A stack of two layers of electrons

Fermions with the Coulomb interaction fill parallel planes, each with density 1/(πr_s²) and a neutralizing background in that plane, with no tunnelling. In Hartree units, we bound the ground-state energy per particle, ε, for d = 0.3, 1 and 2.

Layer | Height z | Charge | r_s | Flavours | Principal masses
1 | 0 | −1 | 0.8 | 2 | 1, 2
2 | d | −1 | 1 | 1 | 1, 4

Bounds on ε are rounded outwards (lower ones down, upper ones up). Gaps and the trial's gain come from the printed numbers.

A layer with ν flavours has kinetic energy at least t = 1/(ν m r_s²), and its Fermi sea has the exchange energy −8/(3π√ν r_s), with m the masses' geometric mean and exchange reduced by the ellipse. From above, each layer is independently a sea, a polarized sea or a crystal (a polarized determinant of Gaussians on a triangular lattice). Let x be its share of the particles.

Layer | Share x | t | Exchange | Best state | Kinetic | Potential
1 | 25/41 | 0.5524 | −0.745 | sea | 0.5524 | −0.7447
2 | 16/41 | 0.5000 | −0.824 | sea | 0.5000 | −0.8240
So Σxt = 0.5320 and ε ≤ −0.243.

From below (Onsager, Lieb–Narnhofer), smear each charge of layer i, and its background, over a ball of radius Rᵢ, and let zᵢⱼ be the layers' distances. By Newton's theorem that can only lower repulsion. The smeared energy is positive, once the self-energies 3x/(5R) are added. A sheet's potential is −2πn|z|, so unsmearing the backgrounds costs xᵢ⟨|zᵢⱼ + h − h′| − zᵢⱼ⟩/r_s,j² for each ordered pair of layers, h and h′ being heights in their balls. Within a layer that's 18xR/(35r_s²). For hollow shells 3/5 and 18/35 become 1/2 and 2/3.

d = 0.3 | 1 | 2
R | 0.7 | 0.72
R/r_s | 0.88 | 0.72
self-energy | 0.5226 | 0.3252
own background | 0.3430 | 0.1445
The overlap 1–2 (0.7 + 0.72 > 0.3) costs 0.1692. So ε ≥ 0.5320 − 0.8478 − 0.4875 − 0.1692, which certifies −0.973.

d = 1 | 1 | 2
R | 0.82 | 0.95
R/r_s | 1.0 | 0.95
self-energy | 0.4462 | 0.2465
own background | 0.4018 | 0.1907
The overlap 1–2 (0.82 + 0.95 > 1) costs 0.0148. So ε ≥ 0.5320 − 0.6927 − 0.5925 − 0.0148, which certifies −0.768.

d = 2 | 1 | 2
R | 0.86 | 1.08
R/r_s | 1.1 | 1.1
self-energy | 0.4254 | 0.2168
own background | 0.4214 | 0.2168
No two layers' balls overlap. So ε ≥ 0.5320 − 0.6422 − 0.6382, which certifies −0.749.

ε ≥ | d = 0.3 | d = 1 | d = 2
equal shells | −1.041 (R = 0.56) | −0.823 (R = 0.69) | −0.807 (R = 0.75)
unequal shells | −1.041 | −0.819 | −0.799
unequal balls | −0.973 | −0.768 | −0.749
best gap/0.775, the trial's gain over Σxt | 94% | 68% | 65%